The order of the levels of a potential that changes its power

In the continuum in three dimensions, H = −∇² + V(r) (ħ = 1, mass ½), with V(r) = 30(1 + r²)^(3/4). A level's label starts with its number of radial nodes plus one. In what order do the lowest levels come, and how short a proof does each step have?

Bounds are rounded outwards (lower ones down, upper ones up), and each staircase's heights away from the curve that it bounds, sometimes with an extra margin. Gaps between levels come from the printed numbers.

At a fixed energy ε, the reduced radial function obeys w″ = Qw, with Q = ℓ(ℓ + 1)/r² + (V − ε). By Sturm's theorem its zeros count the sector's levels below ε, and raising Q can only remove zeros. So a staircase above Q can prove that one level is below ε, and a staircase below Q that the next is above. The table lists consecutive levels from a validated integration, with the running number of states, not counting spin. It then gives the uncertified kinetic energy, the gap to the next level, between the middles of their intervals and relative to the lower one's kinetic energy, a separating ε, and the fewest steps found for the two staircases, with at most 60 each and round radii.

level | E between | states | ⟨T⟩ | gap | ε | steps
1s | 43.841 and 43.842 | 1 | 6.76 | 133% | 48 | 5 + 2
1p | 52.84 and 52.85 | 4 | 11.1 | 78% | 57 | 8 + 5
2s | 61.474 and 61.475 | 5 | 15.1 | 1.5% | – | none found
1d | 61.697 and 61.698 | 10 | 15.3 | 55% | 66 | 8 + 8
2p | 70.081 and 70.082 | 13 | 19.1 | 1.7% | – | none found
1f | 70.411 and 70.412 | 20 | 19.3 | 41% | 74 | 9 + 6
3s | 78.404 and 78.405 | 21 | 22.9 | 0.80% | – | none found
2d | 78.588 and 78.589 | 26 | 23.0 | 1.8% | – | none found
1g | 79.001 and 79.002 | 35 | 23.3 | – | – | –

Three of these pairs of staircases are written out below. On a step of height ±k², let a be k times its length. Then y = w′/w becomes k(y + k tanh a)/(k + y tanh a) for +k², and k(y − k tan a)/(k + y tan a) for −k². w starts at zero, and the last step adds a zero if it's entered with y < −k. A wall is an infinitely high step, which starts w at zero or ends the count. Each row gives the radius where a step ends, its height (proved in interval arithmetic), a, the new y and the zeros so far. The proof itself uses unrounded a and y.

For 1p < 57, Q = 2/r² − 57 + 30(1 + r²)^(3/4), and a staircase above Q must give at least one zero:
r | height | a | y | zeros
0.15 | wall | – | ∞ | 0
0.28 | 62.4 | 1.027 | 10.22 | 0
0.41 | 0.3 | 0.07120 | 4.411 | 0
0.76 | −11.3 | 1.177 | −0.8834 | 0
0.93 | −6.8 | 0.4433 | −2.528 | 0
1.15 | 1 | 0.2200 | −5.108 | 0
1.6 | 21.6 | 2.091 | 9.086 | 1
∞ | wall | – | – | 1

For 2s > 57, Q = 30(1 + r²)^(3/4) − 57, and a staircase below Q must give at most one zero:
r | height | a | y | zeros
0.74 | −27.1 | 3.852 | 6.048 | 1
0.94 | −15.4 | 0.7849 | 0.8380 | 1
1.1 | −8.8 | 0.4746 | −0.5992 | 1
1.3 | −2.7 | 0.3286 | −1.324 | 1
∞ | 6 | – | k ≈ 2.449 | 1

For 1d < 66, Q = 6/r² − 66 + 30(1 + r²)^(3/4), and a staircase above Q must give at least one zero:
r | height | a | y | zeros
0.28 | wall | – | ∞ | 0
0.44 | 42.3 | 1.041 | 8.358 | 0
0.58 | −0.7 | 0.1171 | 3.797 | 0
0.95 | −10.7 | 1.210 | −1.197 | 0
1.1 | −6.6 | 0.3854 | −2.760 | 0
1.3 | 0.6 | 0.1549 | −5.838 | 0
1.85 | 27.3 | 2.874 | 5.863 | 1
∞ | wall | – | – | 1

For 2p > 66, Q = 2/r² − 66 + 30(1 + r²)^(3/4), and a staircase below Q must give at most one zero:
r | height | a | y | zeros
0.19 | 20.2 | 0.8539 | 6.484 | 0
0.31 | −13.1 | 0.4343 | 2.624 | 0
0.95 | −22.9 | 3.063 | 3.139 | 1
1.1 | −15.2 | 0.5848 | 0.3639 | 1
1.2 | −10 | 0.3162 | −0.6464 | 1
1.35 | −6.1 | 0.3705 | −1.787 | 1
1.55 | 0.4 | 0.1265 | −2.650 | 1
∞ | 9.9 | – | k ≈ 3.146 | 1

For 1f < 74, Q = 12/r² − 74 + 30(1 + r²)^(3/4), and a staircase above Q must give at least one zero:
r | height | a | y | zeros
0.35 | wall | – | ∞ | 0
0.51 | 56.7 | 1.205 | 9.017 | 0
0.63 | 7.9 | 0.3373 | 4.861 | 0
0.75 | −5.2 | 0.2736 | 2.641 | 0
1.05 | −10.7 | 0.9813 | −1.019 | 0
1.25 | −5.5 | 0.4690 | −2.832 | 0
1.45 | 1.9 | 0.2757 | −5.498 | 0
1.95 | 26.5 | 2.574 | 7.354 | 1
∞ | wall | – | – | 1

For 3s > 74, Q = 30(1 + r²)^(3/4) − 74, and a staircase below Q must give at most two zeros:
r | height | a | y | zeros
0.64 | −44.1 | 4.250 | 3.309 | 1
1.1 | −35.2 | 2.729 | 7.811 | 2
1.3 | −19.7 | 0.8877 | 0.7453 | 2
1.45 | −11 | 0.4975 | −0.9409 | 2
1.65 | −3.9 | 0.3950 | −2.201 | 2
∞ | 6.3 | – | k ≈ 2.510 | 2